Free fermions in disguise: an open chain of six spins with multi-spin terms

Each site has a spin ½ with Pauli matrices X, Y, Z, and a string is a product of these. Enclose the lowest eigenvalue E₀ of
  (a) H = −X₁ − Z₁X₂ − 3Z₁Z₂X₃ − 3Z₁Z₂Z₃X₄ − Z₃Z₄X₅ − 2Z₄Z₅X₆
  (b) H = −X₁ − Z₁X₂ − Z₁Z₂X₃ − Z₁Z₂Z₃X₄ − Z₃Z₄X₅ − 2Z₄Z₅X₆
  (c) H = −X₁ − Z₁X₂ − 2Z₁Z₂X₃ − Z₁Z₂Z₃X₄ − Z₃Z₄X₅ − Z₄Z₅X₆
  (d) H = −2X₁ − 2Z₁X₂ − Z₁Z₂X₃ − Z₁Z₂Z₃X₄ − Z₃Z₄X₅ − 2Z₄Z₅X₆

Bounds are rounded outwards (lower ones down, upper ones up), and the gap to the next level is rounded down. Percentages come from the rounded numbers as printed.

(a) A sum Σ aP of mutually anticommuting strings squares to Σ a², so it is at least −√(Σ a²). Splitting the terms into such groups,
  −X₁ − Z₁X₂ − 3Z₁Z₂X₃ − 3Z₁Z₂Z₃X₄ ≥ −√(1 + 1 + 9 + 9) = −2√5
  −Z₃Z₄X₅ − 2Z₄Z₅X₆ ≥ −√(1 + 4) = −√5
and E₀ ≥ −3√5 ≥ −6.7083.

Among earlier terms, the j-th anticommutes with just those from number k on, where k = 1, 1, 1, 3, 4 for j = 2 to 6. As k never falls, the anticommutation graph is a unit interval graph, with no claw and no chordless cycle beyond triangles. By the theorem of Fendley and of Elman, Chapman and Flammia, the levels are then all the sums Σ ±ε, where the 1/ε² are the roots of Q(u), the sum over commuting subsets of terms of Π(−u·coefficient²). Let Qⱼ be Q for the first j terms. A subset either omits the j-th term or omits its neighbours. From Q₀ = 1,
  Q₁ = Q₀ − uQ₀ = 1 − u
  Q₂ = Q₁ − uQ₀ = 1 − 2u
  Q₃ = Q₂ − 9uQ₀ = 1 − 11u
  Q₄ = Q₃ − 9uQ₀ = 1 − 20u
  Q₅ = Q₄ − uQ₂ = 1 − 21u + 2u²
  Q₆ = Q₅ − 4uQ₃ = 1 − 25u + 46u²
So x = ε² is a root of x² − 25x + 46 = (x − 23)(x − 2):
  ε² = 23, so ε = √23
  ε² = 2, so ε = √2

Hence E₀ = −√2 − √23 ≈ −6.2100, with a gap of at least 2.828 to the next distinct level. Numerically (uncertified) E₀ ≈ −6.2100, so the first bound was 8.0% too low.

(b) Grouping the terms,
  −X₁ − Z₁X₂ − Z₁Z₂X₃ ≥ −√(1 + 1 + 1) = −√3
  −Z₁Z₂Z₃X₄ − Z₃Z₄X₅ − 2Z₄Z₅X₆ ≥ −√(1 + 1 + 4) = −√6
and E₀ ≥ −√3 − √6 ≥ −4.1816.

From Q₀ = 1,
  Q₁ = Q₀ − uQ₀ = 1 − u
  Q₂ = Q₁ − uQ₀ = 1 − 2u
  Q₃ = Q₂ − uQ₀ = 1 − 3u
  Q₄ = Q₃ − uQ₀ = 1 − 4u
  Q₅ = Q₄ − uQ₂ = 1 − 5u + 2u²
  Q₆ = Q₅ − 4uQ₃ = 1 − 9u + 14u²
So x = ε² is a root of x² − 9x + 14 = (x − 7)(x − 2):
  ε² = 7, so ε = √7
  ε² = 2, so ε = √2

Hence E₀ = −√2 − √7 ≈ −4.0600, with a gap of at least 2.828 to the next distinct level. Numerically E₀ ≈ −4.0600, so the first bound was 3.0% too low.

(c) Grouping the terms,
  −X₁ − Z₁X₂ − 2Z₁Z₂X₃ − Z₁Z₂Z₃X₄ ≥ −√(1 + 1 + 4 + 1) = −√7
  −Z₃Z₄X₅ − Z₄Z₅X₆ ≥ −√(1 + 1) = −√2
and E₀ ≥ −√2 − √7 ≥ −4.0600.

From Q₀ = 1,
  Q₁ = Q₀ − uQ₀ = 1 − u
  Q₂ = Q₁ − uQ₀ = 1 − 2u
  Q₃ = Q₂ − 4uQ₀ = 1 − 6u
  Q₄ = Q₃ − uQ₀ = 1 − 7u
  Q₅ = Q₄ − uQ₂ = 1 − 8u + 2u²
  Q₆ = Q₅ − uQ₃ = 1 − 9u + 8u²
So x = ε² is a root of x² − 9x + 8 = (x − 8)(x − 1):
  ε² = 8, so ε = 2√2
  ε² = 1, so ε = 1

Hence E₀ = −1 − 2√2 ≈ −3.8284, with a gap of at least 2 to the next distinct level. Numerically E₀ ≈ −3.8284, so the first bound was 6.0% too low.

(d) Grouping the terms,
  −2X₁ − 2Z₁X₂ − Z₁Z₂X₃ − Z₁Z₂Z₃X₄ ≥ −√(4 + 4 + 1 + 1) = −√10
  −Z₃Z₄X₅ − 2Z₄Z₅X₆ ≥ −√(1 + 4) = −√5
and E₀ ≥ −√5 − √10 ≥ −5.3984.

From Q₀ = 1,
  Q₁ = Q₀ − 4uQ₀ = 1 − 4u
  Q₂ = Q₁ − 4uQ₀ = 1 − 8u
  Q₃ = Q₂ − uQ₀ = 1 − 9u
  Q₄ = Q₃ − uQ₀ = 1 − 10u
  Q₅ = Q₄ − uQ₂ = 1 − 11u + 8u²
  Q₆ = Q₅ − 4uQ₃ = 1 − 15u + 44u²
So x = ε² is a root of x² − 15x + 44 = (x − 11)(x − 4):
  ε² = 11, so ε = √11
  ε² = 4, so ε = 2

Hence E₀ = −2 − √11 ≈ −5.3166, with a gap of at least 4 to the next distinct level. Numerically E₀ ≈ −5.3166, so the first bound was 1.5% too low.